Forces and potentials from energy bounds for ¹A′ and ³A″ in CHeH⁷⁺ (isosceles triangle with apex angle 120°, R = 0.8 bohr)

Two electrons move in the continuum around fixed nuclei: He and H are each a distance R from C, at an angle of 120°, where R = 0.8. In atomic units Ĥ = h₁ + h₂ + 1/r₁₂, with h = −∇²/2 − 2/r_He − 6/r_C − 1/r_H. Energies omit the nuclear repulsion, 6/0.8 + 12/0.8 + 2/1.386 ≈ 23.943. The point group is Cs, with He at (0.67, 0, 0), C at (−0.12, −0.09, 0) and H at (−0.60, 0.55, 0). In each of the sectors ¹A′ (totally symmetric) and ³A″ (transforming like z), the levels are E₀ ≤ E₁ ≤ …, with each multiplet counted once. What does an enclosure of E₀ prove about the exact state?

Bounds are rounded outwards (lower ones and ρ down, upper ones up), and the factor 2λ + 2c − s is rounded up. Relative widths come from the printed numbers.

Certified lower bounds on the levels of h include −21.774 (1a′), −9.451 (2a′), −8.120 (3a′), −7.567 (1a″), −4.356 (2a″) and −4.091 (3a″). Their sums bound the levels of Ĥ, as the repulsion is positive. Bazley's projection, 1/r₁₂ ≥ (Q r₁₂ Q)⁻¹ with Q spanned by the pairs of 28 orbitals, restores part of it:

sector | some low configurations without repulsion | Bazley's E₀ ≥ | Bazley's E₁ ≥
¹A′ | (1a′)² −43.548, 1a′ 2a′ −31.225, 1a′ 3a′ −29.894 | −40.232 | −29.704
³A″ | 1a′ 1a″ −29.341, 1a′ 2a″ −26.130, 1a′ 3a″ −25.865 | −27.943 | −25.278

A normalized ψ of K correlated Gaussians has λ = ⟨Ĥ⟩ and r = (Ĥ − λ)ψ. Even with half its kinetic energy, h is certified to stay above −42. So with T the electrons' kinetic energy and any s > 0, Ĥ + c ≥ (T + s)/2 for c = 84 + s/2. Given ρ ≤ E₁ and μ ≥ ⟨r|(Ĥ + c)⁻¹|r⟩, the weighted Temple inequality bounds λ − E₀ by ε = μ(ρ + c)/(ρ − λ). Where Bazley's bound on E₀ is closer, ε is the distance to that. The part χ of ψ orthogonal to the exact state lies above ρ and has ⟨χ|Ĥ − E₀|χ⟩ ≤ ε, so ‖χ‖² ≤ b = ε/(ρ − λ) and ⟨χ|T|χ⟩ ≤ τ = 2ε + (2λ + 2c − s)b. By hydrogen's inequality ⟨χ|1/r|χ⟩ ≤ ‖χ‖‖∇χ‖, its 1/r₁₂ is at most √(bτ), and its Σ1/r over both electrons twice that. For an operator A ≥ 0, √⟨A⟩ obeys the triangle inequality, so the exact mean lies between the two values (√⟨ψ|A|ψ⟩ ± √⟨χ|A|χ⟩)², once the larger is divided by 1 − b. Each step is rounded outwards, with μ covering the rounding of λ, and each ± has one more unit in its last digit for the rounding of the root before it.

¹A′ has ρ = −29.704, s = 20 and c = 94. Some smaller bases give:

K | λ | μ | ε | b | τ | √(T in ψ) ± √τ | exact T
16 | −39.9416 | 0.0110 | 0.0691 | 0.00675 | 0.734 | 5.685 ± 0.858 | [23, 44]
32 | −39.94666 | 0.00159 | 0.00999 | 0.000976 | 0.106 | 5.684 ± 0.327 | [28.6, 36.2]
64 | −39.947222 | 0.000140 | 0.000879 | 8.59×10⁻⁵ | 0.00933 | 5.6837 ± 0.0967 | [31.2, 33.5]

At K = 128 (14 s), λ = −39.9472694 and μ = 1.23×10⁻⁵. Rounding up, ε = 0.0000773, b = 0.0000773/10.2432694 = 7.55×10⁻⁶, τ = 2·0.0000773 + 88.11·7.55×10⁻⁶ = 0.000820 and √(bτ) = 7.87×10⁻⁵.

A | mean in ψ | its root ± √(bound in χ) | exact mean | relative width
T | 32.30451 | 5.6837 ± 0.0288 | [31.97, 32.64] | 2.1%
1/r₁₂ | 3.428443 | 1.85161 ± 0.00889 | [3.395, 3.462] | 2.0%
Σ1/r_He | 2.54800 | 1.5962 ± 0.0127 | [2.507, 2.589] | 3.2%
Σ1/r_C | 11.34740 | 3.3686 ± 0.0127 | [11.26, 11.44] | 1.6%
Σ1/r_H | 2.49979 | 1.5811 ± 0.0127 | [2.459, 2.541] | 3.3%

³A″ has ρ = −25.278, s = 20 and c = 94. Some smaller bases give:

K | λ | μ | ε | b | τ | √(T in ψ) ± √τ | exact T
32 | −27.9169 | 0.00278 | 0.0261 | 0.00990 | 1.17 | 4.73 ± 1.10 | [13, 35]
64 | −27.9179 | 0.000570 | 0.0149 | 0.00565 | 0.664 | 4.726 ± 0.816 | [15, 31]
128 | −27.91818 | 0.000117 | 0.00305 | 0.00116 | 0.137 | 4.726 ± 0.372 | [18.9, 26.1]

At K = 256 (81 s), λ = −27.918220 and μ = 2.97×10⁻⁵. Rounding up, ε = 0.000774, b = 0.000774/2.640220 = 0.000294, τ = 2·0.000774 + 112.17·0.000294 = 0.0346 and √(bτ) = 0.00319.

A | mean in ψ | its root ± √(bound in χ) | exact mean | relative width
T | 22.3375 | 4.726 ± 0.188 | [20.5, 24.2] | 17%
1/r₁₂ | 1.35618 | 1.1646 ± 0.0566 | [1.22, 1.50] | 21%
Σ1/r_He | 2.33107 | 1.5268 ± 0.0800 | [2.09, 2.59] | 21%
Σ1/r_C | 7.45309 | 2.7300 ± 0.0800 | [7.02, 7.90] | 12%
Σ1/r_H | 2.23120 | 1.4937 ± 0.0800 | [1.99, 2.48] | 22%

The total energy E is E₀ ∈ [λ − ε, λ] plus the centres' own [23.9433, 23.9434]. The virial theorem gives the force on a uniform stretch, −R dE/dR = E + ⟨T⟩:

state | E | E + ⟨T⟩ | dE/dR | the frame tends to
¹A′ | [−16.0041, −16.0038] | [15.9659, 16.6362] | [−20.80, −19.95] | expand
³A″ | [−3.9757, −3.9748] | [16.5243, 20.2252] | [−25.3, −20.6] | expand

The exact means are ordered (with overlapping ones in braces) as follows.
T: ³A″ < ¹A′
1/r₁₂: ³A″ < ¹A′
Σ1/r_He: {³A″, ¹A′}
Σ1/r_C: ³A″ < ¹A′
Σ1/r_H: {³A″, ¹A′}